Anticommuting sets for eight Majorana fermions with seven couplings

The γᵢ are Hermitian, with γᵢγⱼ + γⱼγᵢ = 2δᵢⱼ, and act on 16 states, of both fermion parities. A string is a Hermitian product such as iγ₁γ₂, and squares to 1. Enclose the lowest eigenvalue E₀ of
  (a) H = iγ₂γ₆ + iγ₃γ₆ + iγ₄γ₈ − iγ₅γ₈ + γ₁γ₂γ₄γ₅ − γ₁γ₂γ₄γ₇ + γ₁γ₅γ₇γ₈
  (b) H = −2iγ₂γ₆ − iγ₃γ₆ + iγ₄γ₈ − iγ₅γ₈ + 2γ₁γ₂γ₄γ₅ + 2γ₁γ₂γ₄γ₇ + 2γ₁γ₅γ₇γ₈

Bounds are rounded outwards (lower ones down, upper ones up). Percentages come from the rounded numbers as printed.

(a) Giving each term its own lowest eigenvalue, E₀ ≥ −7. These terms anticommute:
  iγ₂γ₆ with iγ₃γ₆, γ₁γ₂γ₄γ₅, γ₁γ₂γ₄γ₇
  iγ₄γ₈ with iγ₅γ₈, γ₁γ₂γ₄γ₅, γ₁γ₂γ₄γ₇, γ₁γ₅γ₇γ₈
  iγ₅γ₈ with γ₁γ₂γ₄γ₅
  γ₁γ₂γ₄γ₅ with γ₁γ₂γ₄γ₇
A sum Σ aP of mutually anticommuting strings squares to Σ a², so it is at least −√(Σ a²). Splitting the terms into such groups,
  γ₁γ₂γ₄γ₅ + iγ₂γ₆ − γ₁γ₂γ₄γ₇ ≥ −√(1 + 1 + 1) = −√3
  iγ₄γ₈ − iγ₅γ₈ ≥ −√(1 + 1) = −√2
  iγ₃γ₆ + γ₁γ₅γ₇γ₈ ≥ −2 (term by term)
and E₀ ≥ −2 − √2 − √3 ≥ −5.1463.

Putting a = ⟨P⟩ gives Σ⟨P⟩² ≤ 1 on any such set. These inequalities can be added with weights, even where the sets overlap. The weighted sets
  1 × {iγ₂γ₆, iγ₃γ₆}
  1 × {iγ₂γ₆, γ₁γ₂γ₄γ₅, γ₁γ₂γ₄γ₇}
  1 × {iγ₄γ₈, iγ₅γ₈, γ₁γ₂γ₄γ₅}
  1 × {iγ₄γ₈, γ₁γ₅γ₇γ₈}
add up to 2⟨iγ₂γ₆⟩² + ⟨iγ₃γ₆⟩² + 2⟨iγ₄γ₈⟩² + ⟨iγ₅γ₈⟩² + 2⟨γ₁γ₂γ₄γ₅⟩² + ⟨γ₁γ₂γ₄γ₇⟩² + ⟨γ₁γ₅γ₇γ₈⟩² ≤ 4. By Cauchy–Schwarz, with each squared coupling divided by its coefficient in that sum,
  ⟨H⟩² ≤ 4·(1/2 + 1 + 1/2 + 1 + 1/2 + 1 + 1) = 22,
so E₀ ≥ −√22 ≥ −4.6905.

For an upper bound, start from the state with iγ₂γ₄ = iγ₅γ₈ = 1, iγ₃γ₆ = iγ₁γ₇ = −1. With c = cos θ and s = sin θ, U = exp(iθG/2) has U†PU = cP + i·sPG if P anticommutes with G. Apply U in turn for
  G = iγ₂γ₃, c₁ = 15/17, s₁ = −8/17
  G = γ₁γ₂γ₄γ₈, c₂ = 12/13, s₂ = −5/13
  G = γ₁γ₄γ₅γ₇, c₃ = 24/25, s₃ = 7/25
Only products of the fixed strings have nonzero means in the starting state, so ⟨iγ₂γ₆⟩ = s₁c₂ = −96/221, ⟨iγ₃γ₆⟩ = −c₁ = −15/17, ⟨iγ₄γ₈⟩ = −s₃ = −7/25, ⟨iγ₅γ₈⟩ = c₂c₃ = 288/325, ⟨γ₁γ₂γ₄γ₅⟩ = s₂c₃ = −24/65, ⟨γ₁γ₂γ₄γ₇⟩ = c₁c₂c₃ = 864/1105, ⟨γ₁γ₅γ₇γ₈⟩ = −c₃ = −24/25. This gives ⟨H⟩ = −96/221 − 15/17 − 7/25 − 288/325 − 24/65 − 864/1105 − 24/25 ≤ −4.5940.

Hence −4.6905 ≤ E₀ ≤ −4.5940, a gap of 2.1% of the trial energy's depth below the spectrum's mean (at 0). Numerically (uncertified) E₀ ≈ −4.6095, so the lower bound has 84% of the slack. In the numerical ground state the sets have Σ⟨P⟩² ≈ 0.99, 0.93, 0.99, 1.00. Equality in the bound would need, among other things, ⟨iγ₄γ₈⟩ ≈ −0.43, ⟨γ₁γ₂γ₄γ₇⟩ ≈ 0.85 and ⟨γ₁γ₂γ₄γ₅⟩ ≈ −0.43, where that state has −0.31, 0.77 and −0.39.

(b) Term by term, E₀ ≥ −11. Grouping the terms,
  2γ₁γ₂γ₄γ₅ − 2iγ₂γ₆ + 2γ₁γ₂γ₄γ₇ ≥ −√(4 + 4 + 4) = −2√3
  iγ₄γ₈ + 2γ₁γ₅γ₇γ₈ ≥ −√(1 + 4) = −√5
  −iγ₃γ₆ − iγ₅γ₈ ≥ −2 (term by term)
and E₀ ≥ −2 − 2√3 − √5 ≥ −7.7002.

The weighted sets
  3 × {iγ₂γ₆, iγ₃γ₆}
  7 × {iγ₂γ₆, γ₁γ₂γ₄γ₅, γ₁γ₂γ₄γ₇}
  3 × {iγ₄γ₈, iγ₅γ₈, γ₁γ₂γ₄γ₅}
  5 × {iγ₄γ₈, γ₁γ₅γ₇γ₈}
add up to 10⟨iγ₂γ₆⟩² + 3⟨iγ₃γ₆⟩² + 8⟨iγ₄γ₈⟩² + 3⟨iγ₅γ₈⟩² + 10⟨γ₁γ₂γ₄γ₅⟩² + 7⟨γ₁γ₂γ₄γ₇⟩² + 5⟨γ₁γ₅γ₇γ₈⟩² ≤ 18. By Cauchy–Schwarz,
  ⟨H⟩² ≤ 18·(4/10 + 1/3 + 1/8 + 1/3 + 4/10 + 4/7 + 4/5) = 7467/140,
so E₀ ≥ −7.3032.

For an upper bound, start from the state with iγ₂γ₄ = iγ₁γ₇ = −1, iγ₃γ₆ = iγ₅γ₈ = 1. Apply U in turn for
  G = iγ₂γ₃, c₁ = 4/5, s₁ = −3/5
  G = γ₁γ₂γ₄γ₈, c₂ = 15/17, s₂ = −8/17
  G = γ₁γ₄γ₅γ₇, c₃ = 40/41, s₃ = 9/41
Then ⟨iγ₂γ₆⟩ = −s₁c₂ = 9/17, ⟨iγ₃γ₆⟩ = c₁ = 4/5, ⟨iγ₄γ₈⟩ = −s₃ = −9/41, ⟨iγ₅γ₈⟩ = c₂c₃ = 600/697, ⟨γ₁γ₂γ₄γ₅⟩ = s₂c₃ = −320/697, ⟨γ₁γ₂γ₄γ₇⟩ = −c₁c₂c₃ = −480/697, ⟨γ₁γ₅γ₇γ₈⟩ = −c₃ = −40/41. This gives ⟨H⟩ = −2·(9/17) − 4/5 − 9/41 − 600/697 + 2·(−320/697) + 2·(−480/697) + 2·(−40/41) ≤ −7.1859.

Hence −7.3032 ≤ E₀ ≤ −7.1859, a gap of 1.6% of the trial energy's depth below the spectrum's mean (at 0). Numerically E₀ ≈ −7.2236, so the lower bound has 68% of the slack. In the ground state the sets have Σ⟨P⟩² ≈ 0.98, 0.98, 0.98, 1.00. Equality in the bound would need, among other things, ⟨iγ₄γ₈⟩ ≈ −0.31 and ⟨γ₁γ₂γ₄γ₅⟩ ≈ −0.49, where that state has −0.20 and −0.48.